Casimir bounds for Mn₇Ni₂ as a 9-site fragment of the simple cubic lattice

Sites 1, 6 are Ni²⁺ (s = 1); sites 2, 3, 4, 5, 7, 8, 9 are Mn²⁺ (s = 5/2). H = Σ J Sᵢ·Sⱼ over 11 bonds (model values, cm⁻¹):
J = 12 on 3–6, 5–6, 6–7, 6–9
J = 10 on 1–6
J = 2 on 2–3, 2–5, 3–4, 3–8, 4–7, 8–9
Bound E₀, the lowest of its 2,519,424 energies, by splitting H into solvable pieces.

Bounds are rounded outwards (lower ones down, upper ones up). Gaps, the slack and its shares come from the printed numbers.

If H is a sum of pieces, E₀ is at least the sum of their lowest eigenvalues. S(A) sums the spins on the sites A, so S(A)² = Σ s(s+1) + 2Σ Sᵢ·Sⱼ. Two such spins of sizes a and b, coupled to c (written a ⊗ b → c), have S(A)·S(B) = [c(c+1) − a(a+1) − b(b+1)]/2. Images are under the 6 symmetries generated by (4 8)(7 9) and (2 4)(5 7).

Minimizing each bond, E₀ ≥ −10×1×(1 + 1) − 6×2×(5/2)×(5/2 + 1) − 4×12×1×(5/2 + 1) = −293. That would need S₃·S(2,4,6,8) = −3×8.75 − 3.5 = −29.75, below its minimum −23.75.

A star is a site with some of its neighbours. A linear program shares the couplings among stars:
  10 S₆·S(1,3,5,7,9) ≥ −10×1×(11 + 1) = −120
  2 S₆·S(3,5,7,9) ≥ −2×1×(10 + 1) = −22
  2 S₂·S(3,5) ≥ −2×(5/2)×(5 + 1) = −30; likewise S₄·S(3,7) and S₈·S(3,9)
Pairs in several pieces get their full J: 10 + 2 = 12 on 3–6, 5–6 (and pairs equivalent by symmetry). So E₀ ≥ −120 − 22 − 3×30 = −232. Bicliques such as S(2,6)·S(3,5) gain nothing.

Any state's mean energy bounds E₀ from above. A collinear state with 2, 4, 6, 8 down satisfies every bond and gives −4×30 − 6×12.5 − 10 = −205. In a coupled state Sᵢ acts as gᵢS(A) (projection theorem), with g = 1 at first. Joining A to B adds the energy K times the product S(A)·S(B), where K = Σ J gᵢgⱼ over the bonds between them:
  Align S(1,3,5,7,9) to 11: g = 1/11 for s = 1 and 5/22 for s = 5/2.
  Align S(2,4,6,8) to 17/2: g = 2/17 for s = 1 and 5/17 for s = 5/2.
  S(1,3,5,7,9) with S(2,4,6,8), 11 ⊗ 17/2 → 5/2: product (8.75 − 132 − 80.75)/2 = −102, K = 10×(1/11)×(2/17) + 6×2×(5/22)×(5/17) + 4×12×(2/17)×(5/22) = 410/187, energy −2460/11.
So E₀ ≤ −2460/11, with S = 5/2.

method | certified E₀ | relative gap to −226.14
11 bonds | ≥ −293.00 | 30%
+ 43 stars | ≥ −232.00 | 2.6%
+ 3 bicliques | ≥ −232.00 | 2.6%
+ mixtures of S(A)², S(B)², S(A)·S(B) (0.3 s) | ≥ −232.00 | 2.6%
SDP, ⟨O†O⟩ ≥ 0 for O linear in the spins (13 moments, <0.1 s) | ≥ −325.80 | 44%
SDP, O quadratic (171 moments, 0.1 s) | ≥ −226.31 | 0.075%
collinear | ≤ −205.00 | 9.3%
coupled | ≤ −223.63 | 1.1%
matrix-product state (80 multiplets kept, S = 5/2, 2 s) | ≤ −226.14 | 0

Uncertified ⟨Sᵢ·Sⱼ⟩, averaged over images, in the matrix-product state (coupled state in brackets): −1.06 (−1.09) on 1–6, −6.86 (−6.82) on 2–3, −7.39 (−6.82) on 2–5, −2.70 (−2.73) on 3–6, −2.71 (−2.73) on 5–6. The last split's slack, −226.14 + 232 = 5.86, divides among its pieces by how far their means in that state (from unrounded correlations) exceed their minima:
piece | mean | minimum | share with images
2 S₂·S(3,5) | −28.51 | −30 | 76%
10 S₆·S(1,3,5,7,9) | −118.95 | −120 | 18%
2 S₆·S(3,5,7,9) | −21.67 | −22 | 6%